Raising a lower bound a few operators at a time: 6 electrons in 6 orbitals of the molecule C=NC(=C)C with its C3–C4 bond stretched to 3.45 Å

The molecule C₄H₇N (SMILES C=NC(=C)C, with its heavy atoms numbered from the left), with its C3–C4 bond stretched from 1.33 to 3.45 Å. Bond lengths in Å: C1–N 1.25. We keep 6 electrons in 6 atom-centred combinations of RHF/6-31G orbitals, and freeze the other 32. They are 1 = sp(C3), 2 = p(C1), 3 = p(N), 4 = p(C4), 5 = p(C3), 6 = p′(C4).

Let a_p and b_p remove an up and a down electron from orbital p, and E_pq = a_p†a_q + b_p†b_q. Then H = Σ h_pq E_pq + ½ Σ (pq|rs) (E_pq E_rs − δ_qr E_ps) is defined by these rounded integrals, with h_pq = h_qp and (pq|rs) = (qp|rs) = (rs|pq). Any others are set to zero. That can drop small repulsion integrals. With that and the rounding, this H is only a model of the active space. Energies are in millihartree.
h11 = −1941, h22 = −1380, h33 = −1709, h44 = −1418, h55 = −1685, h66 = −1523, h12 = 4, h13 = −75, h14 = −1, h15 = −4, h16 = 23, h23 = −158, h25 = 3, h26 = −1, h34 = 1, h35 = −70, h36 = −2, h45 = −1, h46 = 6, h56 = −1
(11|11) = 664, (11|22) = 207, (11|33) = 295, (11|44) = 175, (11|55) = 537, (11|66) = 200, (22|22) = 605, (22|33) = 354, (22|44) = 113, (22|55) = 221, (22|66) = 121, (33|33) = 746, (33|44) = 120, (33|55) = 352, (33|66) = 130, (44|44) = 545, (44|55) = 147, (44|66) = 521, (55|55) = 592, (55|66) = 164, (66|66) = 637
(13|13) = 2, (15|15) = 70, (23|23) = 6, (35|35) = 5, (46|46) = 33
(11|12) = 3, (11|13) = −3, (11|15) = 2, (11|16) = 3, (11|35) = −6, (11|46) = −2, (22|12) = 4, (22|15) = −6, (22|23) = −9, (33|12) = 5, (33|13) = −6, (33|15) = 8, (33|23) = −17, (33|25) = −5, (33|35) = −8, (33|56) = −3, (44|16) = 9, (44|26) = −2, (55|12) = 2, (55|15) = 6, (55|16) = 4, (55|23) = −4, (55|35) = −6, (55|45) = −2, (66|16) = 10, (66|26) = −2
(13|15) = −2, (15|25) = −3, (15|46) = −2

E₀ is the lowest energy of this finite-basis H for 6 electrons with total spin 0. ⟨H⟩ is linear in the moments γ_pq = ⟨E_pq⟩ and Γ(pq|rs) = ⟨E_pq E_rs⟩ − δ_qr γ_ps, the spin-free one- and two-electron reduced density matrices (RDMs). As H is real, we can take the state to be real, with γ_pq = γ_qp and Γ(pq|rs) = Γ(rs|pq) = Γ(qp|sr). Minimizing ⟨H⟩ over all values of the moments that meet a chosen set of necessary conditions is a semidefinite program, and gives a lower bound (the variational 2-RDM method, or bootstrap).

Our operators are the excitations E_pq, the triplet excitations M_pq = √6 b_p†a_q, the singlet pairs S_pq = b_q a_p + b_p a_q, the triplet pairs T_pq = √6 a_q a_p, the hole pairs S† and T†, and c_p = √2 a_p and c†. The square roots only clear fractions. Averaging a state over all directions of its spin leaves γ and Γ unchanged, so we always do so, for trial states too. Then γ and Γ determine the averages of our operators' products.

The N-representability conditions that we impose are:
- Sum rules, two for the number of electrons and one for the total spin: Σ γ_pp = 6, Σ_r Γ(pq|rr) = 5γ_pq and Σ_r Γ(pr|rq) = −γ_pq.
- Box bounds: 0 ≤ γ_pp ≤ 2, 0 ≤ Γ(pp|qq) ≤ 4, and any other γ is within ±1 and Γ within ±2.
- ⟨A†A⟩ ≥ 0 for each single operator A above.
- The square O†O has ⟨O†O⟩ ≥ 0 for every real combination O of the operators in a chosen basis, so that their moment matrix ⟨A†B⟩ is positive semidefinite. It has a block for each type of operator, and the constant 1 counts as type E. Complete blocks give the P (S, T), Q (S†, T†) and G (E, M) conditions.

This H is small enough to diagonalize, so we do that first. To make a trial state, we take the main kets of the exact lowest state, and optimize and round their amplitudes. This trial state, which we don't normalize, gives an upper bound. In its kets, pq creates the singlet pair a_p†b_q† + a_q†b_p†, and pp creates a_p†b_p†.
ψ = 50|11 23 46⟩ + 38|11 33 46⟩ + 27|11 22 46⟩ − 12|12 33 46⟩ + 9|11 25 46⟩ + 8|11 35 46⟩ + 8|13 22 46⟩ − 7|23 46 55⟩ − 6|11 23 44⟩ − 5|11 33 44⟩ + 5|14 23 66⟩ − 5|14 25 36⟩ + 5|16 24 35⟩ − 5|33 46 55⟩ + 4|14 33 66⟩ − 4|22 46 55⟩ − 3|11 22 44⟩ + 3|14 33 56⟩ − 3|16 22 45⟩ + 2|14 22 66⟩ − |11 25 44⟩ − |11 35 44⟩ + |12 33 44⟩ − |13 22 44⟩ − |13 25 44⟩ + |16 24 55⟩ + |23 44 55⟩ − |24 33 56⟩
Its energy is U ≈ −6373.203, and its correlation energy, counted from the determinant of its most occupied natural orbitals, is 71. The orbitals hold 1.88, 0.91, 1.10, 1.01, 0.09 and 1.00 electrons, each rounded separately. By the gap we mean U minus the lower bound, and by a gain or loss a rise or fall of the lower bound. We also solve with complete blocks beforehand, and use that bound and E₀ to judge our progress and decide when to stop.

We start with these operators in the basis:
Complete blocks: E, S†
The bound is then −6402.74.

At each step we look for single operators or small groups that would rule out the current minimizer, and shortlist them, mainly by cheap estimates that use ψ. We try each candidate by solving again, and keep the one that raises the bound most per operator. Those that we show or work through are picked afterwards: the winner, and a sample that favours large gains and violations. Choices are made before rounding, and ties or very near ties are broken arbitrarily. Gains, losses and computed bounds follow from the rounded gaps, so a very small gain or loss shows as zero. Moments, matrix entries, weights and other diagnostics are each rounded from unrounded values, so they can disagree in the last digits, or show as zero when small. Numbers are computed in floating point unless they are called proved. Proved bounds are rounded outwards, and the windows between them come from the printed numbers, as do percentages. By the minimizer we mean the optimal moments, taken near their analytic centre if they aren't unique.

The dual solution is a certificate: it writes ⟨H⟩ as the bound plus nonnegative terms, such as weighted squares. A term's slack is its value in ψ, so the slacks add up to the gap and show where the bound, or ψ, falls short. In a tight certificate, an operator's square can therefore have a large weight only if the operator nearly annihilates ψ. A certificate's split into squares isn't unique, so squares that we quote in different places can come from different splits.

Step 1. The gap is 29.54. We try 24 candidates, and show 5.
Slack in each block or other part of the certificate, leaving out any that rounds to zero: box bounds 0.5, single operators 1.4, E 19.3, S† 8.3.
The off-diagonal moments that lower the minimizer's energy most, relative to ψ, are Γ(46|64) = 0.10 (0.95 in ψ; coefficient 33 in ⟨H⟩, counting every term with this moment), Γ(15|51) = −0.43 (−0.06 in ψ; coefficient 70 in ⟨H⟩), γ16 = −0.30 (−0.08 in ψ; coefficient 46 in ⟨H⟩) and γ35 = 0.28 (0.21 in ψ; coefficient −140 in ⟨H⟩).
Gains from some candidates: M14 and M16 → 0.20; M45, M54 and M65 → 0.40; S11 and S55 → 1.26; S25, S55 and S66 → 1.53; T24, T45 and T56 → 0.83.
A larger group can help where its members can't. So when progress is slow, we may also add many of a block's operators at once, and repeatedly drop those that the certificate needs least. Of the groups along the way that are small enough for one step (never over 14) and keep over 15% of the gain that the pruning starts with, we take the one that gains most per operator. Blocks that are hardly violated or lack fewer than four operators are left out. A dash means that the operators added gain too little to be worth pruning, or that pruning left no such group.
block | lowest eigenvalue if complete | missing operators | gain from all | group left by pruning | its gain | per operator
M | −0.65 | 36 | 8.58 | M22, M23, M32, M33, M44, M51, M66 | 4.19 | 0.60
S | −0.66 | 21 | 8.09 | S11, S22, S23, S25, S33, S44, S55, S66 | 5.23 | 0.65
T | −0.29 | 15 | 1.89 | T12, T23, T25 | 0.93 | 0.31
T† | −0.31 | 15 | 3.17 | T13†, T23†, T25† | 1.52 | 0.51
We keep S11, S22, S23, S25, S33, S44, S55 and S66.

Step 2. The gap is 24.31. We try 37 candidates, and show 6.
Gains from some candidates: M42, M45 and M65 → 0.47; M45 and M65 → 0.25; S16 → 0.60; S35 → 0.23; T24, T45 and T56 → 0.78; T23† and T25† → 0.74.
We again try pruning whole blocks.
block | lowest eigenvalue if complete | missing operators | gain from all | group left by pruning | its gain | per operator
M | −0.63 | 36 | 7.46 | M12, M13, M23, M31, M32, M33, M35, M52, M53 | 4.90 | 0.54
S | −0.20 | 13 | 2.86 | S15, S16, S35, S56 | 1.64 | 0.41
T | −0.37 | 15 | 2.83 | T12, T23, T25 | 1.77 | 0.59
T† | −0.39 | 15 | 4.27 | T12†, T23†, T25† | 2.46 | 0.82
We keep T12†, T23† and T25†.

Step 3. The gap is 21.85. We try 48 candidates.
Slack by part: single operators 1.2, E 16.9, S 0.7, S† 2.5, T† 0.6.
Terms with most slack, taking at most one from each block: the square of E22 + 0.64 E33 + 0.28 E55 − 2.03 + … with weight 176 has 5; the square of S35† + 0.8 S11† + 0.73 S33† + 0.58 S25† + … with weight 6.6 has 1.1.
As a check, we then solve for each operator not yet in block S, with these gains: S12 → 0.03; S13 → 0.23; S14 → 0.09; S15 → 0.13; S16 → 0.54; S24 → 0.06; S26 → 0.05; S34 → 0.01; S35 → 0.13; S36 → 0.05; S45 → 0.10; S46 → 0.26; S56 → 0.19.
And for each not yet in block T†: T13† → 0.31; T14† → 0.00; T15† → 0.00; T16† → 0.34; T24† → 0.00; T26† → 0.03; T34† → 0.00; T35† → 0.02; T36† → 0.00; T45† → 0.00; T46† → 0.01; T56† → 0.01.
The best of these is also the best of our candidates. We keep S16, which takes a singlet pair from sp(C3) and p′(C4). To see why S66 and S16 go together, note that S66|14 23 66⟩ = −2 S16|11 23 46⟩. These kets have amplitudes 5 and 50 in ψ, so they cancel in S66 + 0.2 S16. Its square averages to 0.0039 in ψ, against 0.034 for S66 alone. The new certificate has S16 in the square of S66 + 0.65 S44 + 0.19 S16 + 0.1 S22 + …, with weight 6.7, and its cross terms with S16 supply 5.2 of the coefficient 20 of Γ(16|66) in ⟨H⟩.

Step 4. The gap is 21.31. We try 48 candidates, and show 4.
Gains from some candidates: M42, M45 and M65 → 0.55; T13† → 0.30; T16† → 0.37; T16† and T26† → 0.60.
We again try pruning whole blocks.
block | lowest eigenvalue if complete | missing operators | gain from all | group left by pruning | its gain | per operator
M | −0.62 | 36 | 4.89 | M12, M13, M21, M23, M31, M32, M33, M35, M52, M53 | 2.93 | 0.29
S | −0.13 | 12 | 2.34 | S15, S56 | 0.73 | 0.37
T | −0.32 | 15 | 1.37 | T13, T23, T35 | 0.71 | 0.24
T† | −0.38 | 12 | 1.81 | T16†, T26†, T56† | 1.09 | 0.36
We keep T16†, which puts a triplet pair into sp(C3) and p′(C4).

Step 5. The gap is 20.94. We try 47 candidates, and show 5.
Gains from some candidates: M42, M45 and M65 → 0.51; T24, T45 and T56 → 0.28; T13† → 0.28; T14† → 0.32; T56† → 0.24.
We again try pruning whole blocks.
block | lowest eigenvalue if complete | missing operators | gain from all | group left by pruning | its gain | per operator
M | −0.62 | 36 | 4.68 | M12, M13, M21, M23, M31, M32, M33, M35, M52, M53 | 2.81 | 0.28
S | −0.12 | 12 | 2.06 | S13, S15, S35, S56 | 0.96 | 0.24
T | −0.33 | 15 | 1.25 | T13, T23, T35 | 0.70 | 0.23
T† | −0.36 | 11 | 1.44 | T26†, T56† | 0.72 | 0.36
We keep T26† and T56†.

Step 6. The gap is 20.22. We try 45 candidates, and show 7.
Gains from some candidates: M14 and M16 → 0.32; S12 → 0.07; S13 → 0.22; S35 → 0.14; T24, T45 and T56 → 0.06; T13† → 0.29; T14† → 0.22.
We again try pruning whole blocks.
block | lowest eigenvalue if complete | missing operators | gain from all | group left by pruning | its gain | per operator
M | −0.64 | 36 | 4.60 | M12, M13, M21, M23, M31, M32, M33, M35, M52, M53 | 2.93 | 0.29
S | −0.15 | 12 | 1.95 | S13, S15, S35, S56 | 0.97 | 0.24
T | −0.22 | 15 | 1.03 | T13, T23, T35 | 0.71 | 0.24
T† | −0.22 | 9 | 0.72 | T13†, T35† | 0.43 | 0.22
We keep M12, M13, M21, M23, M31, M32, M33, M35, M52 and M53.

With 25 operators added, the bound is −6390.49 and the gap is 17.29. We stop here to keep the program small.

If a square averages to −v at the minimizer, forcing it up to zero should raise the bound by about kv²/2, where k is its stiffness. A new operator often gains more than that, since it allows other squares too. One extra solve gives the stiffness of every square: 1/k = gᵀ(∇²Φ)⁻¹g, where g is the gradient of that average with respect to the independent moments, and Φ = −μ Σ log det is the interior-point solver's barrier, summed over the blocks and scalar inequalities, at the central path's point with μ = gap/200.

To judge what completing one block would gain, we can add up kv²/2 over the negative eigenvectors that it would have at the last minimizer:
block | lowest eigenvalue | Σ kv²/2 | gain
M | −0.63 | 0.85 | 1.67
S | −0.20 | 0.31 | 1.69
T | −0.20 | 0.11 | 0.12
T† | −0.21 | 0.13 | 0.27
Completing every block, which gives all of P, Q and G, would leave a gap of 13.74. Adding the T1 and T2 conditions as well, ⟨O†O + OO†⟩ ≥ 0 for every cubic O, would leave 3.75.

A cheaper search takes the candidate with the highest score per operator at each step, without trying the others. Let −v be the lowest eigenvalue that the candidate's block would have at the minimizer, and s the average in ψ of that eigenvector's square. To offset the factors √6, we divide the violations in blocks M, T and T† by 3 before comparing them. From the same start, each score picks up to 13 operators, and stops sooner if it finds no candidate that fits. These are its picks, and the gap after each:
By the violation v: S55 and S66 → 29.20; S44 → 28.69; S25 → 27.68; S16 → 27.10; S11 → 25.61; S22, S23 and S33 → 23.71; S45 and S46 → 23.32; S15 and S56 → 22.45.
By the relative violation v/(v + s): S55 and S66 → 29.20; S11 → 28.02; S25 → 26.43; S22 → 26.04; S56 → 25.90; S23 → 25.47; S35 → 24.83; S15 → 24.27; S44 → 23.92; S16 → 23.38; S12 → 22.96; S45 → 22.69.
By their product v²/(v + s): S55 and S66 → 29.20; S16 and S44 → 28.10; S11 and S25 → 25.61; S22, S23 and S33 → 23.71; M42, M45 and M65 → 23.23; S45 → 22.94.
The search above, which also added many operators at once and pruned them, left 20.94 after 13 operators.

The sum-of-squares certificate for the conditions that we chose, rounded to rational numbers and verified in exact arithmetic, proves E₀ ≥ −6390.50. These are some of its main squares:
weight | operator | slack
530 | E33 + 0.61 E22 + 0.54 E55 − 2.56 + … | 3.1
224 | E11 + 0.92 E55 + 0.2 E22 − 2.14 + … | 1.7
183 | E22 + 0.34 E32 − 0.29 E23 − 1.01 + … | 2.3
18 | M33 − 0.93 M32 + 0.63 M23 − 0.33 M31 + … | 0.6
15 | S22 − 0.9 S23 + 0.59 S33 − 0.28 S25 + … | 0.3
8.1 | E53 − 0.98 E52 − 0.71 E13 − 0.62 E55 + … | 1.8
The sum E22 + E33 counts the electrons in p(C1) and p(N) together, and that number fluctuates much less than its parts: its variance is 0.085 in ψ, against 0.32 for E33 alone.
The operator M33 + 0.9 M23 puts an electron into the bonding combination of p(N) and p(C1), φ3 + 0.9φ2 (where φ_p is orbital p), which already holds 1.87 electrons. So its square averages to only 0.33 in ψ, against 2.0 for M33 alone.
The operator S23 − 0.9 S33 takes an electron from the antibonding combination of p(C1) and p(N), φ2 − 0.9φ3, which holds only 0.14 electrons. So its square averages to only 0.21 in ψ, against 1.3 for S23 alone.

With the trial state, we have proved −6390.50 ≤ E₀ ≤ −6373.20, a window of 17.30, or 24% of ψ's correlation energy. Our earlier diagonalization gave E₀ ≈ −6376.39, so the lower bound is off by 14.11 and the upper by 3.19.